Temple's bound for an excited level of Li₂H₆¹¹⁺ as a piece of the square lattice

Nuclei 1–8, of charges 1, 3, 1, 1, 1, 1, 3, 1, are fixed in the xy plane at (0,0), (1,0), (2,0), (2,1), (3,0), (3,1), (4,1) and (5,1), in units of 0.6. An electron in ℝ³, at distances r₁, …, r₈ from them, has H = −½Δ − 1/r₁ − 3/r₂ − 1/r₃ − 1/r₄ − 1/r₅ − 1/r₆ − 3/r₇ − 1/r₈ in atomic units. We enclose the lowest level E that transforms like z under C₂h, about the centroid, from a trial function's mean ⟨H⟩ and variance σ².

Bounds are rounded outwards (lower ones down, upper ones up), and gaps come from the printed numbers. Each basis's ⟨H⟩ and Eckart's numerator are rounded up, and ρ and Eckart's denominator down.

The point group C₂h makes the sites within {1,8}, {2,7}, {3,6} and {4,5} equivalent. The distances, which the sums use unrounded, are
site | to 1 | to 2 | to 3 | to 4 | to 5 | to 6 | to 7 | to 8 | others' charge/distance, summed
1 | 0 | 0.6 | 1.2 | 1.34 | 1.8 | 1.90 | 2.47 | 3.06 | 9.20
2 | 0.6 | 0 | 0.6 | 0.849 | 1.2 | 1.34 | 1.90 | 2.47 | 8.08
3 | 1.2 | 0.6 | 0 | 0.6 | 0.6 | 0.849 | 1.34 | 1.90 | 13.1
4 | 1.34 | 0.849 | 0.6 | 0 | 0.849 | 0.6 | 1.2 | 1.8 | 11.8

All trial functions below have E's symmetry. If ρ is at most the next level of that symmetry, then ⟨(H−E)(H−ρ)⟩ ≥ 0, so E ≥ ⟨H⟩ − σ²/(ρ − ⟨H⟩) once ⟨H⟩ < ρ. Birman–Schwinger with N Sturmian shells on each of the 8 sites and a bounded tail certifies these floors under the first three such levels:
N | lowest | second | third | time
2 | −10.7 | −9.10 | −8.46 | 20 ms
4 | −8.01 | −5.69 | −4.84 | 20 ms
6 | −7.79 | −5.00 | −4.48 | 50 ms
8 | −7.76 | −4.90 | −4.41 | 0.1 s
12 | −7.75 | −4.87 | −4.39 | 1.8 s
13 | −7.748 | −4.864 | −4.380 | 2.8 s
So take ρ = −4.87.

Now give each site Gaussians with exponents 0.06×2.5ʲ, j = 0–16 for p, 0–7 for d and 2–5 for f, and keep their combinations of that symmetry; the interval integrals take 23 s. Temple uses the Ritz vector, and Lehmann's bound is Temple's maximized over the basis, which grows in j or in angular momentum, whichever gives the smaller σ². The split is the percentage of σ² within 0.05 of a site, from 0.05 to 0.5, and beyond 0.5 (uncertified).
basis | size | ⟨H⟩ | σ² ≤ | split | Temple | Lehmann | its gap/(−E)
p, j≤4 | 20 | −7.711 | 0.623 | 1/68/31 | −7.94 | −7.89 | 2.3%
p, j≤6 | 28 | −7.7294 | 0.191 | 3/52/45 | −7.797 | −7.782 | 0.68%
pd, j≤6 | 84 | −7.7465 | 0.0435 | 14/76/10 | −7.762 | −7.760 | 0.17%
pd, j≤8 | 100 | −7.74668 | 0.00969 | 19/41/40 | −7.7501 | −7.7496 | 0.038%
pdf, j≤8 | 148 | −7.74695 | 0.00352 | 62/28/10 | −7.7482 | −7.7481 | 0.015%
pdf, j≤11 | 160 | −7.746957 | 0.000681 | 7/42/51 | −7.74720 | −7.74716 | 0.0026%
pdf, j≤16 | 180 | −7.746957 | 0.000652 | 3/44/53 | −7.74719 | −7.74715 | 0.0025%
In the last row Temple's bound is 0.000652/2.88 ≈ 0.00023 under ⟨H⟩, and beats the Sturmian floor −7.748.

Raising the top exponent from 92 to 1431 divides σ² by 5.2 and lifts Temple's bound by 0.0010, while the unrounded ⟨H⟩ moves by 2×10⁻⁶.

Leaving out some of the 180 functions moves the two unrounded bounds as follows:
left out | ⟨H⟩ rises by | Lehmann falls by
j>8 | 2.1×10⁻⁶ | 0.00093
exponents up to 0.15 | 5.3×10⁻⁶ | 2.2×10⁻⁵
d | 0.0038 | 0.0079
f | 0.00027 | 0.0014
those on {1,8} | 2.2×10⁻⁵ | 0.00033
those on {2,7} | 0.0035 | 0.015
those on {3,6} | 0.00070 | 0.0093
those on {4,5} | 0.00061 | 0.0065

The second level's floor from N = 2, −9.10, is under E itself and can't serve as ρ. With ρ = −5.69 from N = 4, Temple's last gap would be 0.00032 in place of 0.00023. Lehmann's method with two levels under ρ = −4.38 gives E ≥ −7.74712. Its floor for the second level of this symmetry, with the second Ritz value, puts that level in [−4.86132, −4.86053], which is [2.88563, 2.88659] above E. By Eckart's inequality, at most (⟨H⟩ − E)/(ρ − E) ≤ 0.00017/2.87 ≤ 6.0×10⁻⁵ of the last Ritz vector's squared norm lies outside the true state. Altogether −7.74712 ≤ E ≤ −7.746957.